Closed walks for free fermions on a pentagonal prism

Each site has one fermion mode, and the number of particles is free. Enclose the lowest eigenvalue E₀ of
  (a) H = (−c₁†c₂ − c₁†c₅ − 3c₁†c₆ − c₂†c₃ − 3c₂†c₇ − c₃†c₄ − 3c₃†c₈ − c₄†c₅ − 3c₄†c₉ − 3c₅†c₁₀ − c₆†c₇ − c₆†c₁₀ − c₇†c₈ − c₈†c₉ − c₉†c₁₀ + h.c.)
  (b) H = (−c₁†c₂ − c₁†c₅ − c₁†c₆ − c₂†c₃ − c₂†c₇ − c₃†c₄ − c₃†c₈ − c₄†c₅ − c₄†c₉ − c₅†c₁₀ − c₆†c₇ − c₆†c₁₀ − c₇†c₈ − c₈†c₉ − c₉†c₁₀ + h.c.)
  (c) H = (−c₁†c₂ − c₁†c₅ + c₁†c₆ − c₂†c₃ + c₂†c₇ − c₃†c₄ + c₃†c₈ − c₄†c₅ + c₄†c₉ + c₅†c₁₀ − c₆†c₇ − c₆†c₁₀ − c₇†c₈ − c₈†c₉ − c₉†c₁₀ + h.c.) + c₁†c₁ + c₂†c₂ + c₃†c₃ + c₄†c₄ + c₅†c₅ + c₆†c₆ + c₇†c₇ + c₈†c₈ + c₉†c₉ + c₁₀†c₁₀
  (d) H = (c₁†c₂ + c₁†c₅ − c₁†c₆ + c₂†c₃ − c₂†c₇ + c₃†c₄ − c₃†c₈ + c₄†c₅ − c₄†c₉ − c₅†c₁₀ + c₆†c₇ + c₆†c₁₀ + c₇†c₈ + c₈†c₉ + c₉†c₁₀ + h.c.) + c₁†c₁ + c₂†c₂ + c₃†c₃ + c₄†c₄ + c₅†c₅ + c₆†c₆ + c₇†c₇ + c₈†c₈ + c₉†c₉ + c₁₀†c₁₀

Bounds, including intermediate ones, are rounded outwards (lower ones down, upper ones up). Percentages come from the rounded numbers as printed.

(a) Let T be the one-particle matrix. Filling its negative levels gives E₀ = (tr T − S)/2, with S = tr |T|. S is bounded through the traces of powers of T, which are sums over closed walks. Here tr T = 0. Applied to each site's unit vector, T, T² and T³ give
  site 1 (and 2, 3, 4, 5, 6, 7, 8, 9, 10, in another order): (0, −1, 0, 0, −1, −3, 0, 0, 0, 0), (11, 0, 1, 1, 0, 0, 6, 0, 0, 6), (0, −30, −1, −1, −30, −45, 0, −9, −9, 0)
Their squared norms add up to tr T² = 10·11 = 110, tr T⁴ = 10·195 = 1950 and tr T⁶ = 10·3989 = 39890. By Hölder's inequality, √((tr T²)³/tr T⁴) ≤ S ≤ √(n tr T²) for n sites. That is √(110³/1950) ≤ S ≤ √(10·110), or 26.1259 ≤ S ≤ 33.1663.

By the rows' sums of absolute values, every level has a size x between 0 and 5. Sum over the levels a polynomial that is nonnegative there, and whose only odd power is x:
  (2x − 5)²(5 − x)(x + 10) = −4x⁴ + 275x² − 1125x + 1250, so S ≤ (−4·1950 + 275·110 + 1250·10)/1125 = 466/15 ≤ 31.0667
  (x² − 7x + 10)²(x² + 14x + 59) = x⁶ − 68x⁴ + 2211x² − 6860x + 5900, so S ≤ (39890 − 68·1950 + 2211·110 + 5900·10)/6860 ≤ 30.5394
Finally, E₀ = −S/2.

Hence −15.2697 ≤ E₀ ≤ −13.0629, a gap of 17% of the upper bound's depth below the spectrum's mean (at 0). Numerically (uncertified) E₀ ≈ −15.0000, so the upper bound has 88% of the slack.

(b) Here tr T = 0. Applied to each site's unit vector, T, T² and T³ give
  site 1 (and 2, 3, 4, 5, 6, 7, 8, 9, 10): (0, −1, 0, 0, −1, −1, 0, 0, 0, 0), (3, 0, 1, 1, 0, 0, 2, 0, 0, 2), (0, −6, −1, −1, −6, −7, 0, −3, −3, 0)
So tr T² = 10·3 = 30, tr T⁴ = 10·19 = 190 and tr T⁶ = 10·141 = 1410. By Hölder's inequality, √(30³/190) ≤ S ≤ √(10·30), or 11.9207 ≤ S ≤ 17.3206.

Now x ≤ 3:
  (x − 1)²(3 − x)(x + 5) = −x⁴ + 18x² − 32x + 15, so S ≤ (−190 + 18·30 + 15·10)/32 = 125/8 = 15.625
  (x² − 4x + 3)²(x² + 8x + 19) = x⁶ − 23x⁴ + 235x² − 384x + 171, so S ≤ (1410 − 23·190 + 235·30 + 171·10)/384 = 725/48 ≤ 15.1042
  x(x − 2)²(3 − x)(7x² + 49x + 100) = −7x⁶ + 131x⁴ − 1012x² + 1200x, so S ≥ (7·1410 − 131·190 + 1012·30)/1200 = 767/60 ≥ 12.7833
Finally, E₀ = −S/2.

Hence −7.5521 ≤ E₀ ≤ −6.3916, a gap of 18% of the upper bound's depth below the spectrum's mean (at 0). Numerically E₀ ≈ −7.2361, so the upper bound has 73% of the slack.

(c) Here tr T = 10. Applied to each site's unit vector, T, T² and T³ give
  site 1 (and 2, 3, 4, 5, 6, 7, 8, 9, 10): (1, −1, 0, 0, −1, 1, 0, 0, 0, 0), (4, −2, 1, 1, −2, 2, −2, 0, 0, −2), (10, −9, 2, 2, −9, 10, −6, 3, 3, −6)
So tr T² = 10·4 = 40, tr T⁴ = 10·38 = 380 and tr T⁶ = 10·460 = 4600. By Hölder's inequality, √(40³/380) ≤ S ≤ √(10·40), or 12.9777 ≤ S ≤ 20.

Now x ≤ 4:
  (2x − 3)²(4 − x)(x + 7) = −4x⁴ + 139x² − 363x + 252, so S ≤ (−4·380 + 139·40 + 252·10)/363 = 6560/363 ≤ 18.0717
  (x² − 5x + 5)²(x² + 10x + 30) = x⁶ − 35x⁴ + 575x² − 1250x + 750, so S ≤ (4600 − 35·380 + 575·40 + 750·10)/1250 = 17.44
  x(2x − 5)²(4 − x)(36x² + 324x + 845) = −144x⁶ + 4504x⁴ − 56325x² + 84500x, so S ≥ (144·4600 − 4504·380 + 56325·40)/84500 ≥ 14.2471
Finally, E₀ = (10 − S)/2.

Hence −3.72 ≤ E₀ ≤ −2.1235, a gap of 22% of the upper bound's depth below the spectrum's mean (at 5). Numerically E₀ ≈ −3.2361, so the upper bound has 70% of the slack.

(d) Here tr T = 10. Applied to each site's unit vector, T, T² and T³ give
  site 1 (and 2, 3, 4, 5, 6, 7, 8, 9, 10): (1, 1, 0, 0, 1, −1, 0, 0, 0, 0), (4, 2, 1, 1, 2, −2, −2, 0, 0, −2), (10, 9, 4, 4, 9, −10, −6, −3, −3, −6)
So tr T² = 10·4 = 40, tr T⁴ = 10·38 = 380 and tr T⁶ = 10·484 = 4840. By Hölder's inequality, √(40³/380) ≤ S ≤ √(10·40), or 12.9777 ≤ S ≤ 20.

Now x ≤ 4:
  (2x − 3)²(4 − x)(x + 7) = −4x⁴ + 139x² − 363x + 252, so S ≤ (−4·380 + 139·40 + 252·10)/363 = 6560/363 ≤ 18.0717
  (x² − 5x + 5)²(x² + 10x + 30) = x⁶ − 35x⁴ + 575x² − 1250x + 750, so S ≤ (4840 − 35·380 + 575·40 + 750·10)/1250 = 17.632
  x(x − 2)²(4 − x)(x² + 8x + 18) = −x⁶ + 26x⁴ − 232x² + 288x, so S ≥ (4840 − 26·380 + 232·40)/288 = 265/18 ≥ 14.7222
Finally, E₀ = (10 − S)/2.

Hence −3.816 ≤ E₀ ≤ −2.3611, a gap of 20% of the upper bound's depth below the spectrum's mean (at 5). Numerically E₀ ≈ −3.2361, so the upper bound has 60% of the slack.